A lower bound from an effective Hamiltonian: 4 electrons in 5 orbitals of silicon tetrafluoride with its F1–Si, Si–F3, Si–F4 and Si–F5 bonds stretched to 3.75 Å

Silicon tetrafluoride (F₄Si, SMILES F[Si](F)(F)F, with its heavy atoms numbered from the left), with its F1–Si, Si–F3, Si–F4 and Si–F5 bonds stretched from 1.57 to 3.75 Å. We keep 4 electrons in 5 localized RHF/6-31G orbitals, and freeze the other 46. Filled in the mean field: 1 = p(F1) + p(F3), 2 = p(F3) + p(F4). Empty: 3 = p(F1) − p(F3) + p(F4) − p(F5), 4 = outer σ(F1–Si–F4), 5 = outer σ′(F1–Si–F4). Outer orbitals lie beyond the valence shells.
H = Σ h_pq E_pq + ½ Σ (pq|rs) (E_pq E_rs − δ_qr E_ps), where E_pq = a†_p↑ a_q↑ + a†_p↓ a_q↓. It is defined by these rounded integrals, in millihartree, with h_pq = h_qp and (pq|rs) = (qp|rs) = (rs|pq). Any others are small, and are set to zero.
h11 = −1108, h22 = −1108, h33 = −1033, h44 = 196, h55 = 175, h12 = 46, h13 = −73, h14 = −67, h15 = −94, h23 = −73, h24 = −67, h25 = 94, h34 = −46
(11|11) = 436, (11|22) = 161, (11|33) = 270, (11|44) = 280, (11|55) = 282, (22|22) = 436, (22|33) = 270, (22|44) = 280, (22|55) = 282, (33|33) = 293, (33|44) = 238, (33|55) = 238, (44|44) = 311, (44|55) = 315, (55|55) = 321
(12|12) = 63, (13|13) = 176, (14|14) = 49, (15|15) = 51, (23|23) = 176, (24|24) = 49, (25|25) = 52, (34|34) = 43, (35|35) = 45, (45|45) = 208
(11|12) = −23, (11|13) = 147, (11|14) = 72, (11|15) = 76, (11|23) = −73, (11|24) = −5, (11|25) = −18, (11|34) = 47, (11|35) = 54, (11|45) = 163, (22|12) = −23, (22|13) = −73, (22|14) = −5, (22|15) = 18, (22|23) = 147, (22|24) = 72, (22|25) = −76, (22|34) = 47, (22|35) = −54, (22|45) = −163, (33|14) = 31, (33|15) = 40, (33|24) = 31, (33|25) = −40, (33|34) = 34, (44|12) = −64, (44|13) = 83, (44|14) = 30, (44|15) = 49, (44|23) = 82, (44|24) = 29, (44|25) = −48, (44|34) = 56, (55|12) = −69, (55|13) = 88, (55|14) = 31, (55|15) = 51, (55|23) = 88, (55|24) = 31, (55|25) = −52, (55|34) = 59
(12|13) = −73, (12|14) = −6, (12|15) = −18, (12|23) = −73, (12|24) = −5, (12|25) = 18, (12|34) = −27, (13|14) = 41, (13|15) = 48, (13|24) = −24, (13|34) = 36, (13|35) = 45, (13|45) = 130, (14|15) = 46, (14|23) = −24, (14|24) = −17, (14|34) = 23, (14|35) = 38, (14|45) = 44, (15|25) = −20, (15|34) = 38, (15|35) = 26, (15|45) = 33, (23|24) = 41, (23|25) = −48, (23|34) = 36, (23|35) = −45, (23|45) = −130, (24|25) = −46, (24|34) = 23, (24|35) = −38, (24|45) = −44, (25|34) = −38, (25|35) = 27, (25|45) = 33, (35|45) = 64

The aim is a lower bound on the lowest singlet level from a small matrix. The search is for the few configurations that have to be treated exactly. The exact low levels and their states were computed first, by diagonalization. No proof relies on them, but they were used to pose the problem, and help to choose where to start, which bounds to try or keep and when to stop. A ket such as |ud200⟩ is the normalized, spin-adapted configuration with those occupations n1, n2, …, where u and d are single electrons that raise and lower the running spin by ½ (Condon–Shortley phases, creators in orbital order). Numbers are shown rounded, so 0.00 need not be exactly zero, and bounds are rounded outwards. Any number whose inputs aren't all shown comes from unrounded values, and a list of the lowest or largest may stop within a tie.

Setting up
E₁ ≤ E₂ ≤ … are the levels of H on the 50 singlet configurations of 4 electrons.
Measure energies from ⟨22000|H|22000⟩ = 2h11 + 2h22 + (11|11) + (22|22) + 4(11|22) − 2(12|12) = −2·1108 − 2·1108 + 436 + 436 + 4·161 − 2·63 = −3042. The mean field of |22000⟩, F_pq = h_pq + Σ_r n_r [(pq|rr) − ½(pr|rq)], has F11 = −413, F22 = −413, F33 = −305, F44 = 1218, F55 = 1200 and F34 = 60, with the rest at most 1 in size.
The lowest diagonal energies:
  |22000⟩ at 0
  ⟨ud200|H|ud200⟩ = 2F33 − F11 − F22 + (33|33) + (11|22) − 2(11|33) − 2(22|33) + (12|12) + (13|13) + (23|23) = −2·305 + 413 + 413 + 293 + 161 − 2·270 − 2·270 + 63 + 176 + 176 = 5
  ⟨2ud00|H|2ud00⟩ = F33 − F22 − (22|33) + 2(23|23) = −305 + 413 − 270 + 2·176 = 190
  |u2d00⟩ at 190, |20200⟩ at 217, |02200⟩ at 217

Round 1
Gershgorin's theorem, with positive weights w, comes from a square (w_g c_f ± w_f c_g)² in the amplitudes of each two coupled configurations. Outside a chosen model space, it puts H above the diagonal matrix G_f = H_ff − R_f/w_f, with R_f = Σ |H_fg| w_g over the others outside. If the model space has m configurations, then by min-max level m + 1 is at least the lowest row G_f.
Take |22000⟩ as the model space. To reach a target t, start at w = 1 and keep raising each weight to the first whole number above R_f/(H_ff − t).
Take the target t = 0.2 H_ff − 560, the best for the fold below of ten that were tried, each raised by bisection as far as limited weights allow. 13 rows fall short, the worst needing 1252/564 = 2.2 for |ud200⟩, 1318/712 = 1.9 for |2ud00⟩ and 1320/712 = 1.9 for |u2d00⟩. The weights settle at 39 for |ud200⟩; 34 for |2ud00⟩ and |u2d00⟩; 30 for |20200⟩ and |02200⟩; 16 for |udud0⟩; 2 to 14 for 43 more. For example:
  |ud200⟩: 5 − (147·34 to |2ud00⟩ + 147·34 to |u2d00⟩ + 11761 to 24 others)/39 = −553
Let i and j run over a model space, and on the span of the other configurations let H be at least a diagonal matrix with entries b_f > e. Completing the square in their amplitudes folds them into the effective Hamiltonian M_ij = H_ij − Σ_f H_if H_fj/(b_f − e) (Löwdin's partitioning). As H − e has no more negative eigenvalues than M − e, and M falls as e rises, level k is at least the lesser of e and M's k-th eigenvalue.
Fold into |22000⟩, with b_f = 0.2 H_ff − 560 and e = −629. This e is a round value near the best one, which was found numerically. The largest terms:
  |20200⟩: coupling 176; H_ff = 217, b_f − e = 112
  |20u0d⟩: coupling −68; H_ff = 1564, b_f − e = 382
  |02200⟩: coupling 176; H_ff = 217, b_f − e = 112
  |02u0d⟩: coupling 68; H_ff = 1563, b_f − e = 382
Then:
  M11 = 0 − 176²/112 − 176²/112 − 68²/382 − … = −629.003
So E₁ ≥ −629.1.
A configuration with the coupling v to M's eigenvector costs the bound v²/(b_f − e), against a second-order estimate of v²/(H_ff − e). Moving it into the model space should save about the difference, but moving in a low configuration may instead raise every b_f.
Candidates:
  |20200⟩: H_ff = 217, v = 176, cost 276, estimate 37
  |u2d00⟩: H_ff = 190, v = 1.4, cost 0.019, estimate 0.002
  |ud200⟩: H_ff = 5, v = 0, cost 0, estimate 0
  |02200⟩: H_ff = 217, v = 176, cost 276, estimate 37
Moving in each one, with a new scan of the targets for each:
  |20200⟩, with t = 0.2 H_ff − 490: E₁ ≥ −545
  |u2d00⟩, with t = −500: E₁ ≥ −563
  |ud200⟩, with t = 0.2 H_ff − 450: E₁ ≥ −551
  |02200⟩, with t = 0.2 H_ff − 490: E₁ ≥ −545

Round 2
Take |22000⟩ and |20200⟩ as the model space.
Take the target t = 0.2 H_ff − 490. 14 rows fall short, the worst needing 1220/494 = 2.5 for |ud200⟩, 1216/642 = 1.9 for |u2d00⟩ and 1172/664 = 1.8 for |02200⟩. The weights settle at 38 for |ud200⟩; 31 for |u2d00⟩; 28 for |02200⟩; 27 for |2ud00⟩; 15 for |udud0⟩; 14 for |u20d0⟩; 13 for |u200d⟩; 2 to 12 for 41 more. For example:
  |ud200⟩: 5 − (147·31 to |u2d00⟩ + 147·27 to |2ud00⟩ + 9974 to 23 others)/38 = −482
Fold into |22000⟩ and |20200⟩, with b_f = 0.2 H_ff − 490 and e = −545. The largest terms:
  |2ud00⟩: couplings 1.4, −206; H_ff = 190, b_f − e = 93
  |20u0d⟩: couplings −68, 85; H_ff = 1564, b_f − e = 368
  |u2d00⟩: couplings 1.4, 103; H_ff = 190, b_f − e = 93
  |ud200⟩: couplings 0, 33; H_ff = 5, b_f − e = 56
  |02200⟩: couplings 176, 63; H_ff = 217, b_f − e = 98
Then:
  M11 = 0 − 176²/98 − 68²/368 − 68²/368 − … = −395.1
  M22 = 217 − 206²/93 − 103²/93 − 63²/98 − … = −512.3
  M12 = 176 − 176·63/98 + 68·85/368 − 58·58/371 + … = 68.8
M's lower triangle:
  |22000⟩: −395.1
  |20200⟩: 68.8, −512.3
Its eigenvalues are −544.1 and −363.3. So E₁ ≥ −545.
The eigenvector for E₁ is (−0.42, 0.91). Candidates:
  |2ud00⟩: H_ff = 190, v = −188, cost 380, estimate 48
  |20u0d⟩: H_ff = 1564, v = 105.5, cost 30, estimate 5.3
  |u2d00⟩: H_ff = 190, v = 93, cost 93, estimate 12
  |ud200⟩: H_ff = 5, v = 30, cost 16, estimate 1.6
Moving in each pair, with a new scan of the targets for each:
  |2ud00⟩ and |20u0d⟩, with t = 0.2 H_ff − 400: E₁ ≥ −477
  |2ud00⟩ and |u2d00⟩, with t = −290: E₁ ≥ −413
  |2ud00⟩ and |ud200⟩, with t = 0.2 H_ff − 310: E₁ ≥ −413
  |20u0d⟩ and |u2d00⟩, with t = 0.2 H_ff − 380: E₁ ≥ −511
  |20u0d⟩ and |ud200⟩, with t = 0.2 H_ff − 340: E₁ ≥ −442
  |u2d00⟩ and |ud200⟩, with t = −210: E₁ ≥ −389

Round 3
Take |22000⟩, |20200⟩, |u2d00⟩ and |ud200⟩ as the model space.
Take the target t = −210. Seven rows fall short, the worst needing 964/400 = 2.4 for |2ud00⟩, 933/427 = 2.2 for |02200⟩ and 1887/1579 = 1.2 for |udud0⟩. The weights settle at 8 for |2ud00⟩; 7 for |02200⟩; 4 for |udud0⟩; 2 to 3 for 33 more; 1 elsewhere. For example:
  |2ud00⟩: 190 − (103.2·7 to |02200⟩ + 95·3 to |2u0d0⟩ + 1900.5 to 24 others)/8 = −173.5
Fold into |22000⟩, |20200⟩, |u2d00⟩ and |ud200⟩, with b_f = G_f and e = −389. The largest terms:
  |2ud00⟩: couplings 1.4, −206, 0, −147; H_ff = 190, b_f − e = 215
  |2u0d0⟩: couplings 1.4, 51, −21, −36; H_ff = 1449, b_f − e = 180
  |20u0d⟩: couplings −68, 85, −18, 0; H_ff = 1564, b_f − e = 625
  |u20d0⟩: couplings 0, 0, 95, −36; H_ff = 1449, b_f − e = 262
  |udud0⟩: couplings 48, −30, −56, 58; H_ff = 1369, b_f − e = 477
  |02200⟩: couplings 176, 63, −206, 33; H_ff = 217, b_f − e = 185
Then:
  M11 = 0 − 176²/185 − 68²/404 − 68²/625 − … = −226.5
  M22 = 217 − 206²/215 − 63²/185 − 51²/180 − … = −80.3
  M33 = 190 − 206²/185 − 95²/262 − 56²/477 − … = −132.9
  M44 = 5 − 147²/215 − 118²/758 − 54²/195 − … = −198.8
  M13 = 1.4 + 176·206/185 + 48·56/477 − 65·76/898 + … = 191.8
M's lower triangle:
  |22000⟩: −226.5
  |20200⟩: 119.34, −80.3
  |u2d00⟩: 191.84, 176.0, −132.9
  |ud200⟩: −31.1, −104.3, −103.6, −198.76
Its eigenvalues are −386.8, −264.2, −222.45 and 235.0. So E₁ ≥ −389.

A trial state for E₁
Let ψ be the normalized lowest state in a trial space of selected configurations, with the mean μ (an upper bound), the residual r = (H − μ)ψ and the variance σ² = |r|². Select |22000⟩, |20200⟩, |u2d00⟩ and |ud200⟩. Then μ = −133.38 and σ² = 47100. Here ψ = 0.61|22000⟩ + 0.51|ud200⟩ − 0.47|20200⟩ + 0.38|u2d00⟩.

Result
So E₁ lies in [−389, −133.3], a window of 255.7. Diagonalization gives E₁ = −178.5 and E₂ = −169 (computed).